The spin of five strongly repelling electrons on a nine-dot piece of the triangular lattice

The dots, with one orbital each, lie on a triangular grid:

 1   2   3   4   5
   6   7       8
         9

The 12 nearest-neighbour bonds are 1–2–3–4–5, 6–7, 1–6, 2–6, 2–7, 3–7, 4–8, 5–8 and 7–9. The Hamiltonian is H = −t Σ hᵢⱼ + U Σ nᵢ↑nᵢ↓, where hᵢⱼ = Σσ (c†ᵢσ cⱼσ + h.c.) hops along a bond. Here t = 1, so energies are in units of t.

This finite Hubbard model holds five electrons, and E(S) is its lowest energy with total spin S. Which spin does the ground state have at large U, and from which U on can that be proved?

Each U that suffices for the proof is rounded up, as are bounds marked ≤. Ratios come from the printed numbers.

The one-electron levels are −3.07861, −2.09815, −0.85607, −0.32075, 0.66961, 1 (twice), 1.68398 and 2. The fully polarized state fills the lowest five, for an energy of −5.6840 at any U. Let T be the hopping, P project on states with no doubly occupied dot, and Q = 1 − P. At U = ∞ only PTP is left.

S | multiplets in P | in Q | lowest of T | lowest of PTP
1/2 | 630 | 1260 | −11.2096 | −7.0266
3/2 | 504 | 504 | −9.4322 | −6.6047
5/2 | 126 | 0 | −5.6840 | −5.6840

The doublet wins at U = ∞, and since that state feels no repulsion, its energy E* ≈ −7.0266 is an upper bound at every U. For another spin, let γ be the height of PTP above E*, and κ the depth of T below E*, so that Q(H − E*)Q ≥ U − κ. With B = QTP, the Schur complement shows that this spin lies above E* once U > κ + ‖B(PTP − E*)⁻¹B†‖, and more crudely once U > κ + ‖B‖²/γ. For S = 3/2 the crude value is about 2.4056 + 14.513/0.4219. Keeping all of QHQ gives the exact U at which the spin passes E*. Each value is rounded up and verified (0.8 s in all), and covers every larger U. S = 5/2 has no states in Q, and stays above E*.

S | κ | γ | ‖B‖² | U that suffices: crude | with the resolvent | with all of QHQ
3/2 | 2.4056 | 0.4219 | 14.513 | 36.9 | 31.2 | 25.9

So the ground state is a doublet for every U ≥ 25.9. The crude test asks for 1.42 times that, and the resolvent for 1.20 times. The doublet's own energy is lower at finite U, and an upper bound found at one U holds for all smaller U. Using it in place of E* extends the proof a step at a time.

from U | E(1/2) ≤ | first other spin to reach it | proved down to U
25.9 | −7.6408 | 3/2 | 8.68
8.68 | −8.5329 | 3/2 | 2.68
2.68 | −9.8415 | none | 0

Together these prove S = 1/2 for all U ≥ 0. Uncertified values of E(S) − E*, for the spins that depend on U, are:

U | S = 1/2 | S = 3/2
1 | −3.576 | −2.011
2 | −3.089 | −1.689
5 | −2.129 | −1.041
10 | −1.359 | −0.512
20 | −0.773 | −0.108
50 | −0.333 | 0.195
100 | −0.170 | 0.306

Other electron numbers N < 9 go the same way, where no spin has over 2600 multiplets.

N | E* | other S | κ | γ | ‖B‖² | U with the resolvent | with all of QHQ
2 | −5.2460 (S = 0) | 1 | −0.0692 | 0.0692 | 0.00 | 0 | 0
3 | −6.7143 (S = 1/2) | 3/2 | −0.6815 | 0.6815 | 0.00 | 0 | 0
4 | −7.0102 (S = 0) | 1 | 2.1012 | 0.1270 | 14.47 | 77.4 | 71.6
4 | the same | 2 | −0.6566 | 0.6566 | 0.00 | 0 | 0